Three protons and three neutrons in the 0d5/2 shell with a Gaussian force: bounds on the lowest I = 4, T = 0 level

Three protons and three neutrons occupy one j = 5/2 orbit, a finite basis of 12 states, as in the simplest model of ²²Na on a ¹⁶O core. In MeV,
H = −2 n₀ − 1.59 n₁ − 1.15 n₂ − 0.95 n₃ − 0.79 n₄ − 1.41 n₅,
where n_J counts the pairs of angular momentum J = 0, …, 5 (isospin 1 for even J, 0 for odd). The pair energies come, scaled and rounded, from an attraction ∝ exp(−r²/μ²) that is the same in all partial waves, with μ = 1 in units of the oscillator length. Bound E, the lowest of the two levels with total spin I = 4 and isospin T = 0.

Bounds are rounded outwards (lower ones down, upper ones up), and the certificate's collected terms down. Gaps and percentages come from the printed numbers.

⟨H⟩ depends only on the mean n_J ≥ 0, so minimizing it under any conditions that every state obeys bounds E from below. There are 6·5/2 = 15 pairs, so E ≥ 15·(−2) = −30. Written as a sum over pairs, T² fixes Y = n₀ + n₂ + n₄ at T(T + 1)/2 + 3·6·4/8 = 9. Likewise I² fixes X = 2 n₁ + 6 n₂ + 12 n₃ + 20 n₄ + 30 n₅ at I(I + 1) + 6·4·j(j + 1) = 20 + 210 = 230. These sum rules give −23.44, at n₀ = 13/2, n₄ = 5/2 and n₅ = 6.

The square of the rank-k multipole operator (k = 2, …, 5) can't be negative. Recoupled into pairs, it is G_k = 6 + 2 Σ R_k(J) n_J ≥ 0, with R_k(J) = −6(−1)^J{5/2 5/2 J; 5/2 5/2 k} (a 6j symbol). The isovector one (k ≥ 1) is G′_k = 18 + 2 (Σ_(J even) − 3 Σ_(J odd)) R_k(J) n_J ≥ 0. The SO(5) quasi-spin Casimir gives n₀ = [(6 − v)(12 − v)/4 + t(t + 1)]/6 at seniority v and reduced isospin t. State counting allows (v, t) = (4, 1) and (6, 0), with n₀ = 1 and 0, so n₀ ≤ 1.

Of these 10 inequalities the minimum violates five. Each step imposes the violated one that raises the bound most. Only the closest runners-up are named.
1. Imposing n₀ ≤ 1 gives E ≥ −19.61, at n₀ = 1, n₂ = 55/7, n₄ = 1/7 and n₅ = 6. In its place, G₅ (which was −7.1) would give −20.86, G′₁ (which was −20) would give −21.07 and G₃ (which was −7.8) would give −21.91.
2. G′₁ = 18 − (70 n₀ − 186 n₁ + 46 n₂ − 66 n₃ − 10 n₄ + 150 n₅)/35 is −20 there. Imposing G′₁ ≥ 0 gives E ≥ −18.77, at n₀ = 1, n₁ = 25/16, n₂ = 265/56, n₄ = 183/56 and n₅ = 71/16. In its place, G₅ (which was −1.6) would give −19.30.
Now all 10 hold. For a certificate, subtract the conditions with rounded multipliers, collect terms, and give all 15 pairs the lowest coefficient:
H ≥ H − 0.696 (1 − n₀) − 0.0422 G′₁ − 0.636 (Y − 9) − 0.0209 (X − 230)
≥ 9.0754 − 1.8556 n₀ − 1.8561 n₁ − 1.8560 n₂ − 1.2804 n₃ − 1.8561 n₄ − 1.8562 n₅
≥ 9.0754 − 15·1.8562 ≥ −18.77.
Leaving out one group at a time, the linear program falls to −19.75 without seniority and to −19.30 without the G′_k, and can spare the even-rank G_k or the odd-rank G_k.

Trial states in this sector bound E from above. The best I = 4, T = 0 vector in 24 determinants (10 ms), with n_J ≈ 1.00, 0.91, 4.18, 1.44, 3.82, 3.65, gives E ≤ −17.78. (A state of greatest G₂ does as well, to two decimals.) The best vector's excess of 0.99 MeV over −18.77 comes from the certificate's terms (multiplier times value in the unrounded state), led by 0.5758·1.44 for n₃ (84%) and 0.0422·3.54 for G′₁ (15%). The other 1% is rounding and smaller terms.

For O of the form a†a†a† (T1) or a†a†a (T2), the three-body terms of O†O + OO† ≥ 0 cancel, which leaves 25 matrix conditions on the n_J, of size ≤ 6. Step 2 violates 14, above all T2 at rank 3/2 and isospin 3/2. That one implies 45 n₀ + 30 n₁ + 19 n₂ + 136 n₃ + 41 n₄ − 121 n₅ ≥ 0, where step 2 has −221, and this cut alone gives −18.12. With all 25, a minimum (uncertified) has n_J ≈ 1.00, 1.39, 3.88, 0.93, 4.12, 3.68.
conditions | E ≥ | gap | time
sum rules | −23.44 | 484% | <1 ms
linear program | −18.77 | 85% | <1 ms
+ T1 | −18.31 | 45% | 10 ms
+ T2 | −18.01 | 20% | 40 ms
Gaps to the upper bound are shares of the 1.17 MeV of binding below −16.61, the mean energy of all T = 0 states. So −18.01 ≤ E ≤ −17.78 MeV, with the lower bound from the T2 row, whose own certificate isn't printed.

Nearby spins have these numbers of levels, two lower bounds and upper bound.
I | levels | linear program | + T1, T2 | E ≤
1 | 3 | −19.61 | −18.62 | −18.08
2 | 1 | −19.06 | −18.31 | −17.06
3 | 5 | −19.40 | −18.62 | −18.12
4 | 2 | −18.77 | −18.01 | −17.78
5 | 3 | −19.02 | −18.26 | −17.99
6 | 2 | −18.31 | −17.53 | −16.37
7 | 2 | −18.02 | −17.16 | −17.09
9 | 1 | −16.35 | −15.66 | −15.65
The lowest T = 0 level lies at or below −18.12. Run on all 8 possible spins, the linear program leaves I ≤ 6 for it, the least bound among the rest being −18.02 at I = 7. Adding T1 and T2 leaves I = 1, 2, 3 or 5, the least bound among the rest being −18.01 at I = 4.